Cutting a C₂₁H₁₅ radical with four hexagons into fragments: lower bounds in the Hubbard model

The molecule is C₂₁H₁₅, with the SMILES [CH2]c1cccc2c(C=C)c3c(ccc4ccccc43)cc12. Its 21 carbons, numbered in that order, have one π orbital each, and the 24 bonds are 1–2–…–9, 10–11–…–19, 20–21, 2–21, 6–21, 7–10, 10–19, 11–20 and 14–19. The Hamiltonian is H = −t Σ hᵢⱼ + U Σ nᵢ↑nᵢ↓, where hᵢⱼ = Σσ (c†ᵢσ cⱼσ + h.c.) hops along a bond. Here t = 1 and U = 4, so energies are in units of t.

We bound E₀, the lowest energy of this finite lattice model with 21 π electrons, using interacting pieces of at most six atoms.

Bounds are rounded outwards (lower ones down, upper ones up, after a tiny safety margin that can shift even round values), unless marked “about”. Gaps and percentages come from the printed numbers.

From above, the best determinant found gives −11.042 and a matrix-product state of bond dimension 300 gives E₀ ≤ −13.367, with a hopping energy of −22.8. For a lower bound, put xᵢ = nᵢ − 1 and qᵢ = xᵢ²/2. Since Σxᵢ = 0, the on-site terms equal 4Σqᵢ. If H is cut into pieces, E₀ is at least the sum of their lowest eigenvalues, each taken over all electron numbers N and spins S (Anderson's bound).

Start with the bonds. Each term is shared equally among those of the 24 pieces that contain it. Like pieces share a row.

piece | how many | N, S | energy ≥
−h₁₂ + 4q₁ + (4/3)q₂ | 1 | 2, 0 | −1.0704
−h₂₃ + (4/3)q₂ + 2q₃ | 9 | 2, 0 | −1.3334
−h₂,₂₁ + (4/3)(q₂ + q₂₁) | 7 | 2, 0 | −1.4416
−h₃₄ + 2(q₃ + q₄) | 6 | 2, 0 | −1.2361
−h₈₉ + 2q₈ + 4q₉ | 1 | 2, 0 | −1.0001

So E₀ ≥ −1.0704 − 9×1.3334 − 7×1.4416 − 6×1.2361 − 1.0001 = −31.5789. The pieces' ground states disagree: ⟨q₂⟩ is 0.111 in {1, 2} but 0.171 in {2, 21} (the trial state has 0.125). Moving a little of a term to the piece where it contributes the higher energy raises the sum.

The next table tunes the shares, then adds a free-electron piece that spans the whole graph (its minimum is −Σ|one-electron levels|), and then lets overlapping pieces trade terms Sᵢ·Sⱼ, xᵢxⱼ and longer hops that cancel in the sum. A piece that lies inside a larger one is dropped. A linking piece is a bond that those rings miss, with its neighbours if that makes at most six.

pieces | how many | atoms in each | equal | tuned | free piece | trades | gap/hopping energy | seconds
bonds | 24 | 2 | −31.58 | −31.40 | −23.49 | −23.49 | 44% | 2.4
stars (an atom and its neighbours) | 19 | 3–4 | −18.65 | −16.19 | −16.19 | −16.10 | 12% | 3.2
connected triples | 35 | 3 | −20.90 | −18.98 | −18.45 | −18.40 | 22% | 9.4
hexagons with linking pieces | 6 | 4–6 | −17.09 | −16.49 | −16.36 | −16.19 | 12% | 8.7
connected sets of four | 60 | 4 | −20.82 | −15.89 | −15.89 | −15.41 | 9.0% | 68
bonds with all their neighbours | 22 | 4–6 | −18.35 | −15.42 | −15.42 | −14.88 | 6.6% | 64

For the bonds with all their neighbours, the three steps remove 59%, 0% and 11% of the equal shares' gap. The stars end above the hexagons with linking pieces, although the latter have up to six atoms. Without the free piece, the tuned bonds do worse than simply dropping U, which gives about −28.42.

Here is a whole certificate on the stars, with the shares from the column “tuned” rounded. A piece's slack is its mean in the trial state less its bound.

piece | copies | N, S | energy ≥ | slack
−h₁₂ − 0.7h₂₃ − 0.5h₂,₂₁ + 4q₁ + 4.1q₂ + 0.3q₃ − 0.1q₂₁ | 1 | 3, 1/2 or 5, 1/2 | −1.363 | 0.130
−0.3h₂₃ − 0.4h₃₄ − 0.1q₂ + 2.9q₃ + 0.3q₄ | 1 | 2, 0 or 4, 0 | −0.494 | 0.132
−0.5(h₂,₂₁ + h₆,₂₁) − 0.8h₂₀,₂₁ + 1.2q₂₀ + 3.9q₂₁ | 1 | tie, 3 to 5 electrons | −1.208 | 0.231
−0.6(h₃₄ + h₄₅) + 0.8q₃ + 3.3q₄ + 0.4q₅ | 1 | 3, 1/2 | −0.909 | 0.142
−0.4h₄₅ − 0.3h₅₆ + 0.4q₄ + 2.9q₅ − 0.1q₆ | 1 | 2, 0 or 4, 0 | −0.480 | 0.125
−0.7h₅₆ − 0.5(h₆₇ + h₆,₂₁) + 0.7q₅ + 4.1q₆ + 0.1q₇ | 1 | 4, 1 | −1.110 | 0.237
−0.5(h₆₇ + h₇,₁₀) − 0.4h₇₈ + 3.9q₇ + 0.1(q₈ + q₁₀) | 1 | 4, 1 | −0.898 | 0.222
−0.6h₇₈ − h₈₉ − 0.2q₇ + 3.9q₈ + 4q₉ | 1 | 2, 0 or 4, 0 | −1.104 | 0.041
−0.5(h₇,₁₀ + h₁₀,₁₉) − 0.4h₁₀,₁₁ + 0.2q₇ + 3.9q₁₀ | 1 | tie, 3 to 5 electrons | −0.895 | 0.221
−0.6(h₁₀,₁₁ + h₁₁,₁₂) − 0.8h₁₁,₂₀ − 0.1q₁₀ + 4.2q₁₁ + 0.2q₁₂ + q₂₀ | 1 | 4, 1 | −1.369 | 0.248
−0.5(h₁₀,₁₉ + h₁₄,₁₉) − 0.7h₁₈,₁₉ + 0.1q₁₀ + 0.6q₁₈ + 4.2q₁₉ | 1 | 4, 1 | −1.108 | 0.228
−0.4h₁₁,₁₂ − 0.5h₁₂,₁₃ − 0.1q₁₁ + 3q₁₂ + 0.7q₁₃ | 1 | 3, 1/2 | −0.651 | 0.107
−0.2(h₁₁,₂₀ + h₂₀,₂₁) − 0.1q₁₁ + 1.8q₂₀ + 0.2q₂₁ | 1 | 2, 0 or 4, 0 | −0.266 | 0.082
−0.5h₁₂,₁₃ − 0.4h₁₃,₁₄ + 0.8q₁₂ + 3q₁₃ − 0.1q₁₄ | 1 | 3, 1/2 | −0.641 | 0.109
−0.6h₁₃,₁₄ − 0.7h₁₄,₁₅ − 0.5h₁₄,₁₉ + 0.3q₁₃ + 4.2q₁₄ + 0.6q₁₅ − 0.1q₁₉ | 1 | 3, 1/2 or 5, 1/2 | −1.200 | 0.237
−0.3h₁₄,₁₅ − 0.4h₁₅,₁₆ − 0.1q₁₄ + 2.5q₁₅ + 0.4q₁₆ | 1 | 2, 0 or 4, 0 | −0.519 | 0.099
−0.6h₁₅,₁₆ − 0.5h₁₆,₁₇ + 0.9q₁₅ + 3.8q₁₆ − 0.2q₁₇ | 1 | 2, 0 or 4, 0 | −0.790 | 0.127
−0.5h₁₆,₁₇ − 0.6h₁₇,₁₈ − 0.2q₁₆ + 3.7q₁₇ + 0.9q₁₈ | 1 | 2, 0 or 4, 0 | −0.800 | 0.128
−0.4h₁₇,₁₈ − 0.3h₁₈,₁₉ + 0.5q₁₇ + 2.5q₁₈ − 0.1q₁₉ | 1 | 2, 0 or 4, 0 | −0.505 | 0.096

So E₀ ≥ −1.363 − 0.494 − 1.208 − 0.909 − 0.480 − 1.110 − 0.898 − 1.104 − 0.895 − 1.369 − 1.108 − 0.651 − 0.266 − 0.641 − 1.200 − 0.519 − 0.790 − 0.800 − 0.505 = −16.310. The slacks add up to 2.942, which is this certificate's gap up to rounding, and 8% of that lies in the piece on {10, 11, 12, 20}. The best entry in the table of all the cuts gives −14.88 ≤ E₀ ≤ −13.367.